How a Zeeman field on O7 polarizes the rest of resorcinol

Resorcinol, C₆H₆O₂, has the SMILES Oc1cccc(O)c1, whose order numbers its heavy atoms. It is held planar, with these (y, z) in Å: O1 (1.11, 2.46), C2 (0.46, 1.26), C3 (−0.94, 1.28), C4 (−1.63, 0.08), C5 (−0.96, −1.15), C6 (0.44, −1.16), O7 (1.17, −2.31), C8 (1.15, 0.05), H on O1 (2.07, 2.31), H on O7 (0.57, −3.07). The other hydrogens lie on the outer bisectors, with C–H = 1.09 Å. Ĥ is the Coulomb Hamiltonian of 10 π electrons (48 more are frozen) in 8 orbitals: π₁² π₂² π₃² π₄² π₅² of Hartree–Fock (RHF) in cc-pVDZ, and the 3 virtual π combinations closest to the STO-3G space. Its rounded integrals define a finite-basis problem, not the continuum one. Energies are in Eh, with totals counted from E(RHF) = −380.453 Eh. The Fock levels are π₁ −0.600 (33% on O7), π₂ −0.575 (45% on O1), π₃ −0.463 (22% on C4), π₄ −0.332 (44% on C8), π₅ −0.308, π₆ 0.239 (36% on C4), π₇ 0.248 (33% on C6) and π₈ 0.466. Percentages are uncertified weights of orbitals on atoms and, below, of vectors in excitations i → a of the RHF determinant (only the largest are listed).

ψ is the lowest of 1176 ¹A′ states (in Cs), with energy E₀. Let O_b be the π spin S_z on atom b, in Löwdin-orthogonalized projections of the valence STO-3G functions. Adding −εO_a to Ĥ, where a is O7, changes ⟨O_b⟩ by εR_b to first order. Bound R_b, first when b is C3. Bounds are rounded outwards. Widths are taken from the printed bounds; other table entries, intermediate steps and diagnostics use unrounded values.

As an exception, the self-response's ratio to the uncoupled one comes from the printed numbers. Its range is rounded outwards.

R_b = 2⟨f|K⁻¹|g⟩, where K = Ĥ − E₀, and f and g are O_aψ and O_bψ, both triplets. An untimed diagonalization, then verified, supplies ψ and the gap in K ⪰ Δ for each symmetry in which f has a part:
symmetry | states | lowest state | Δ | f consists of | ‖f‖ | ‖g‖ | ⟨f, g⟩
³A′ | 1512 | 47% π₅ → π₇ | 0.192 | 24% π₂ → π₇ and 22% π₁ → π₇ | 0.1535 | 0.395 | −0.0031

For any x and y, with residuals r = f − Kx and s = g − Ky, J = ⟨f, y⟩ + ⟨x, s⟩ is off by ⟨r|K⁻¹|s⟩. As ‖2K⁻¹ − 1/Δ‖ ≤ 1/Δ, R_b lies in 2J + (⟨r, s⟩ ± ‖r‖‖s‖)/Δ (Barnsley–Robinson). With x = y = 0 this is (−0.003134 ± 0.1535×0.3950)/0.192 ≈ [−0.34, 0.30]. Taking x = f/ω, with f's mean excitation energy ω = 0.526, and y likewise, gives −0.0326 + (−0.002013 ± 0.03326×0.1696)/0.192 ≈ [−0.073, −0.013]. Later rows make J stationary in larger spaces: the span of O_cψ over all atoms c, or excitations of the determinant. Widths are relative to the uncertified R_b = −0.0516.
x and y | dimension | ms | 2J | centre shift | ± | R_b | relative width | R_a
x = y = 0 | 0 | 7 | 0 | −0.016 | 0.316 | [−0.34, 0.30] | 1240% | [0.00, 0.25]
x ∝ f, y ∝ g | 1 | 9 | −0.0326 | −0.0105 | 0.0294 | [−0.073, −0.013] | 116% | [0.089, 0.102]
span of all O_cψ | 7 | 9 | −0.0446 | −0.0094 | 0.022 | [−0.076, −0.031] | 87% | [0.0941, 0.1009]
singles | 15 | 19 | −0.036 | −0.031 | 0.17 | [−0.24, 0.11] | 678% | [0.079, 0.172]
up to doubles | 150 | 18 | −0.039 | −0.029 | 0.147 | [−0.22, 0.08] | 581% | [0.083, 0.163]
up to triples | 600 | 24 | −0.0511 | −0.0021 | 0.0119 | [−0.066, −0.041] | 48% | [0.0954, 0.1011]
up to quadruples | 1170 | 55 | −0.0513 | −0.0015 | 0.0052 | [−0.058, −0.047] | 21% | [0.0958, 0.0982]
up to quintuples | 1467 | 84 | −0.0515627 | 0.0000059 | 0.0000165 | [−0.051574, −0.051540] | 0.066% | [0.096046, 0.096072]

The 7 vectors made from the correlated ψ give an interval 6.7 times narrower than the 150 excitations of the determinant.

For all atoms, beside the uncertified sum over uncoupled RHF orbitals:
b | bonds from O7 | ⟨f, g⟩ | uncoupled | x ∝ f, y ∝ g | span of all O_cψ | up to quintuples | first of all the trial spaces to fix the sign
O7 | 0 | 0.0236 | 0.058 | [0.089, 0.102] | [0.0941, 0.1009] | [0.096046, 0.096072] | x ∝ f, y ∝ g
C6 | 1 | −0.0116 | −0.016 | [−0.022, 0.044] | [0.008, 0.049] | [0.026647, 0.026700] | span of all O_cψ
C5 | 2 | −0.0060 | −0.017 | [−0.089, −0.029] | [−0.092, −0.046] | [−0.066639, −0.066603] | x ∝ f, y ∝ g
C8 | 2 | −0.0053 | −0.015 | [−0.082, −0.022] | [−0.084, −0.039] | [−0.059609, −0.059575] | x ∝ f, y ∝ g
C2 | 3 | 0.0011 | −0.0002 | [−0.015, 0.050] | [0.006, 0.047] | [0.024427, 0.024479] | span of all O_cψ
C4 | 3 | 0.0013 | 9×10⁻⁵ | [−0.007, 0.050] | [0.008, 0.052] | [0.028062, 0.028088] | span of all O_cψ
O1 | 4 | 0.0001 | −0.0001 | [−0.005, 0.008] | [−0.0008, 0.0062] | [0.002496, 0.002522] | up to quadruples
C3 | 4 | −0.0031 | −0.011 | [−0.073, −0.013] | [−0.076, −0.031] | [−0.051574, −0.051540] | x ∝ f, y ∝ g

Alternation of the sign with the number of bonds provably fails at C6, C5, C8, C2, C4 and C3. The uncoupled estimate has the wrong sign at C6. By the best bounds on R_a, the self-response is 1.65 to 1.66 times the uncoupled one.